An organic radical with 14 nuclei, in a field

An electron spin 1/2 has H = 40 Sᶻ + Σ A S·I (model values, MHz) with 4 × ²H (I = 1, A = 5), 1 × ¹H (I = 1/2, A = 4), 3 × ¹⁴N (I = 1, A = 2), 2 × ¹⁴N (I = 1, A = 1) and 4 × ¹⁹F (I = 1/2, A = −6). Bound the lowest energy E at M = Sᶻ + Σ Iᶻ = −5, 0 and 8.

Bounds are rounded outwards (lower ones down, upper ones up), and the pieces' minima and the coefficients in Hψ/ψ are rounded down. Gains and percentages come from the printed bounds.

A star of bonds has no sign problem, so by Perron–Frobenius each group's total spin K is maximal in the lowest state, K = (4, 1/2, 3, 2, 2). Give each a piece A S·K + βSᶻ − μm, with m = Sᶻ + Kᶻ. These sum to H − μM if Σβ = 40 + 4μ, and then E ≥ μM + the sum of their minima. Their lower Breit–Rabi levels are −A/4 − μm − ½√(A²(K+½)² + 2Aβm + β²), or AK/2 ± β/2 − μm in the stretched states m = ±(K+½). With μ = 0, β = (19, 10, 7, 4, 0) gives E ≥ −20.822 − 6.386 − 6.981 − 3.177 − 6.000 = −43.366 at every M.

Barta's bound is E ≥ min Hψ/ψ for any ψ > 0, with the off-diagonal elements made negative. View a group as 2K qubits with n up, and take ψ = Π zⁿ. To the diagonal energy, flip-flops add −Σ|A|z(2K − n)/2 with the electron up, and −Σ|A|n/(2z) with it down.

M = −5. The basis state Sᶻ = −1/2, Kᶻ = (3, −1/2, −3, −2, −2) gives E ≤ −(40 + 5×3 − 4×1/2 − 2×3 − 1×2 + 6×2)/2 = −28.5. With μ = −1.8 the minima are:
  A = 5, β = 23.3, at m = 1/2: −1.25 + 0.9 − ½√(22.5² + 116.5 + 23.3²) ≥ −17.421
  A = 4, β = 4.4, at m = 0: −1 − ½√(4² + 4.4²) ≥ −3.974
  A = 2, β = 10.4, at m = −5/2: −0.5 − 4.5 − ½√(7² − 104 + 10.4²) ≥ −8.646
  A = 1, β = 1, at m = −5/2 (stretched): 1 − 0.5 − 4.5 ≥ −4.000
  A = −6, β = −6.3, at m = −5/2 (stretched): −6 + 3.15 − 4.5 ≥ −7.350
So E ≥ −17.421 − 3.974 − 8.646 − 4.000 − 7.350 + 9 = −32.391. With z = (1.72, 1.02, 0.339, 0.145, 1), Hψ/ψ is at least:
  electron up, Σn = 6: −39.764 + 6.8n₁ + 4.04n₂ + 1.339n₃ + 0.572n₄, least at (0, 0, 0, 2, 4): −38.62
  electron down, Σn = 7: −11 − 3.954n₁ − 3.961n₂ − 3.95n₃ − 3.949n₄, least at (6, 1, 0, 0, 0): −38.685
So E ≥ −38.685 by Barta. Diagonalizing 305 states certifies [−31.0782, −31.0781], with ⟨Kᶻ⟩ ≈ (1.91, 0.04, −2.66, −1.97, −1.89).

M = 0. The basis state Sᶻ = −1/2, Kᶻ = (4, 1/2, 0, −2, −2) gives E ≤ −(40 + 5×4 + 4×1/2 − 1×2 + 6×2)/2 = −36. With μ = −1 the minima are:
  A = 5, β = 13, at m = 5/2: −1.25 + 2.5 − ½√(22.5² + 325 + 13²) ≥ −14.564
  A = 4, β = 8, at m = 0: −1 − ½√(4² + 8²) ≥ −5.473
  A = 2, β = 16, at m = −1/2: −0.5 − 0.5 − ½√(7² − 32 + 16²) ≥ −9.262
  A = 1, β = 3, at m = −5/2 (stretched): 1 − 1.5 − 2.5 ≥ −3.000
  A = −6, β = −4, at m = −5/2 (stretched): −6 + 2 − 2.5 ≥ −6.500
So E ≥ −14.564 − 5.473 − 9.262 − 3.000 − 6.500 = −38.799. With z = (2.1, 2.1, 2.1, 1, 1), Hψ/ψ is at least:
  electron up, Σn = 11: −61.8 + 7.75n₁ + 6.2n₂ + 3.1n₃ + n₄, least at (0, 0, 3, 4, 4): −48.5
  electron down, Σn = 12: −11 − 3.691n₁ − 2.953n₂ − 1.477n₃ − n₄, least at (8, 1, 3, 0, 0): −47.912
So E ≥ −48.5 by Barta. Diagonalizing 612 states certifies [−37.298, −37.297], with ⟨Kᶻ⟩ ≈ (3.71, 0.45, 0.19, −1.93, −1.94).

M = 8. The basis state Sᶻ = −1/2, Kᶻ = (4, 1/2, 3, 2, −1) gives E ≤ −(40 + 5×4 + 4×1/2 + 2×3 + 1×2 + 6×1)/2 = −38. With μ = 2 the minima are:
  A = 5, β = 13, at m = 7/2: −1.25 − 7 − ½√(22.5² + 455 + 13²) ≥ −25.060
  A = 4, β = 8, at m = 0: −1 − ½√(4² + 8²) ≥ −5.473
  A = 2, β = 5, at m = 5/2: −0.5 − 5 − ½√(7² + 50 + 5²) ≥ −11.068
  A = 1, β = 3, at m = 3/2: −0.25 − 3 − ½√(2.5² + 9 + 3²) ≥ −5.713
  A = −6, β = 19, at m = −3/2: 1.5 + 3 − ½√(15² + 342 + 19²) ≥ −10.732
So E ≥ −25.060 − 5.473 − 11.068 − 5.713 − 10.732 + 16 = −42.046. With z = (6.14, 7.92, 16.8, 34.7, 6.95), Hψ/ψ is at least:
  electron up, Σn = 19: −381.24 + 17.85n₁ + 17.84n₂ + 17.8n₃ + 17.85n₄ + 17.85n₅, least at (8, 1, 6, 4, 0): −42.4
  electron down, Σn = 20: −11 − 2.908n₁ − 2.253n₂ − 1.06n₃ − 0.515n₄ + 2.568n₅, least at (8, 1, 6, 4, 1): −42.369
So E ≥ −42.4 by Barta. Diagonalizing 85 states certifies [−39.4001, −39.4000], with ⟨Kᶻ⟩ ≈ (3.96, 0.50, 2.99, 2.00, −0.97).

Each bound's distance from the upper end of E's enclosure, relative to that end's gain below the basis state. The last two bounds optimize a log ψ that is quadratic in the n's:
M | gain | pieces | Barta | quadratic, lower | quadratic, upper
−5 | 2.5781 | 51% | 295% | −31.155 (3.0%) | −31.0766 (0.058%)
0 | 1.297 | 116% | 864% | −37.90 (46%) | −37.278 (1.5%)
8 | 1.4 | 189% | 214% | −39.80 (29%) | −39.3972 (0.20%)